First hole band in a continuum model of twisted bilayer MoTe₂ at 1.5°

Take a moiré period of 13.4 nm and a mass of 0.6 mₑ, rounded so that a wave p = (h, j), in reciprocal vectors 60° apart, costs 19|p|² = 19(h² + hj + j²) meV. Summing over g = (1, 0), (−1, 1), (0, −1), and with illustrative couplings, one valley's holes see −42 Σ cos(g·r + 108°) in layer 1 and −42 Σ cos(g·r − 108°) in layer 2. Tunnelling out of layer 2 multiplies by −9 Σ exp(iq·r), over q = (−1/3, −1/3), (2/3, −1/3), (−1/3, 2/3). Bloch vector k has p = k + G + K in layer 1 and k + G − K in layer 2, with K = (1/3, 1/3). G is any reciprocal vector. With bands E₁(k) ≤ E₂(k) ≤ …, bound the first one's width W and the gap Δ = min E₂ − max E₁, and test whether the band is topological.

Bounds not marked as approximate are rounded outwards (lower ones down, upper ones up), scaled squared distances up and margins down. Percentages and bounds on W and Δ come from the printed numbers.

The potential is at least −123.3 and the tunnelling at most 27 in norm, so H ≥ 19|p|² − 150.3. Using that on the waves beyond a cutoff, in the Schur complement, gives a lower matrix to set against Ritz's. At Γ and ±K, combine each wave with its turns by 120°, which takes (1, 0) to (−1, 1), and by 240°, weighted by 1, ωᵐ and ω²ᵐ, with ω = exp(2πi/3). H conserves this rotation index m, and the waves with |p|² ≤ 1/3 give these small matrices:

k | m | layer: diagonal entry | size of coupling | lowest level ≤ | with more waves
Γ | 0 | 1: 19/3 − 42 cos 108° ≈ 19.31205; 2: 19/3 − 42 cos 108° ≈ 19.31205 | 18 | 1.313 | [−35.533, −35.532]
Γ | 1 | 1: 19/3 − 42 cos 228° ≈ 34.437; 2: 19/3 − 42 cos 228° ≈ 34.437 | 9 | 25.437 | [−37.197, −37.196]
Γ | 2 | 1: 19/3 − 42 cos 348° ≈ −34.7489; 2: 19/3 − 42 cos 348° ≈ −34.7489 | 9 | −43.748 | [−77.886, −77.885]
K | 0 | 1: 19/3 − 42 cos 108° ≈ 19.312; 2: 0 | 9√3 | −8.680 | [−77.670, −77.669]
K | 1 | 1: 19/3 − 42 cos 348° ≈ −34.7489 | – | −34.748 | [−77.665, −77.664]
K | 2 | 1: 19/3 − 42 cos 228° ≈ 34.437 | – | 34.437 | [−36.636, −36.635]

Inversion with the layers swapped gives −K the levels of K, with the same m. In the whole zone |k| ≤ 1/√3, and one lower matrix serves for all levels below −76 if the omitted waves lie higher:

waves | omitted waves at least | upper − lower for E₁ and E₂ at the corners
24 | 19(√(13/3) − 1/√3)² − 150.3 ≈ −107 | no bound
42 | 19(√(19/3) − 1/√3)² − 150.3 ≈ −79 | no bound
72 | 19(√(31/3) − 1/√3)² − 150.3 ≈ −18 | up to about 0.90
108 | 19(√(49/3) − 1/√3)² − 150.3 ≈ 78 | up to about 0.026
180 | 19(√(76/3) − 1/√3)² − 150.3 ≈ 227 | up to about 9.5×10⁻⁵

The symmetry k → −k, the rotations and a mirror with complex conjugation leave 1/12 of the zone, a triangle with corners Γ = (0, 0), M = (1/2, 0) and K = (1/3, 1/3). Cut it into cells, and let μ ≤ E₁ be the lower matrix's least eigenvalue. For any point c, μ − 19|k − c|² is concave in k, so its least value at the corners bounds the whole cell. With rounded entries, four triangles give E₁ ≥ −78.251:

corners | μ there | c | 19 × squared distance to c | least difference
Γ, (1/4, 0), (1/6, 1/6) | −77.886, −77.831, −77.814 | (0.08, 0.08) | 0.365, 0.413, 0.429 | −78.251
(1/6, 1/6), (1/3, 1/12), K | −77.814, −77.772, −77.670 | (0.24, 0.24) | 0.307, 0.355, 0.497 | −78.167
(1/4, 0), M, (1/6, 1/6) | −77.831, −77.741, −77.814 | (0.33, 0.08) | 0.365, 0.413, 0.381 | −78.196
(1/3, 1/12), M, K | −77.772, −77.741, −77.670 | (0.41, 0.16) | 0.336, 0.367, 0.431 | −78.108

From above, freeze each cell's lowest state at its centre. Its energy is convex in k, so the corners prove E₁ ≤ −77.146, as the two worst cells each keep the better bound that the same test gave on a larger cell, from which they were cut:

corners | frozen state's energy there | bound kept from a larger cell
Γ, (1/4, 0), (1/6, 1/6) | −77.339, −77.661, −77.517 | –
(1/6, 1/6), (1/3, 1/12), K | −77.507, −77.600, −77.095 | −77.146 on (1/6, 1/6), M, K
(1/4, 0), M, (1/6, 1/6) | −77.658, −77.148, −77.514 | –
(1/3, 1/12), M, K | −77.587, −77.440, −77.114 | −77.146 on (1/6, 1/6), M, K

E₂ is bounded from below like E₁, after adding to the lower matrix a large multiple of the projector on the centre's lowest state, which has rank one. Conversely, E₁ ≤ −77.88517 at Γ, E₁ ≥ −77.66953 at K and E₂ ≤ −77.66435 at K, so Δ ≤ 0.00518 and W ≥ 0.21564. The slack is the distance to that, as a share of it. Now bisect the worst cell repeatedly, each half keeping its parent's bound if that is better. Here the corner values and distances aren't rounded.

triangles, at most | min E₁ ≥ | max E₁ ≤ | min E₂ ≥ | W ≤ | slack | time
4 | −78.246 | −77.146 | −78.029 | 1.100 | 410% | 0.7 s
16 | −77.941 | −77.589 | −77.716 | 0.352 | 63% | 2.8 s
64 | −77.88550 | −77.66945 | −77.66440 | 0.21605 | 0.19% | 12 s

So 0.21564 ≤ W ≤ 0.21605 and 0.00505 ≤ Δ ≤ 0.00518 meV. The band is isolated, with Δ/W ≥ 0.023, and has m = 2, 0 and 0 at Γ, K and −K. Up to sign, their sum is the Chern number modulo 3, so it isn't zero.

As the tunnelling varies from its 9 meV, these are the lowest state's m and the least margin by which it lies below the next:

tunnelling | Γ | K | −K
2 | 2, by 0.096 | 0, by 0.0024 | 0, by 0.0024
5 | 2, by 0.24 | 0, by 0.0031 | 0, by 0.0031
12 | 2, by 0.60 | 0, by 0.0077 | 0, by 0.0077
30 | 2, by 1.8 | 0, by 0.095 | 0, by 0.095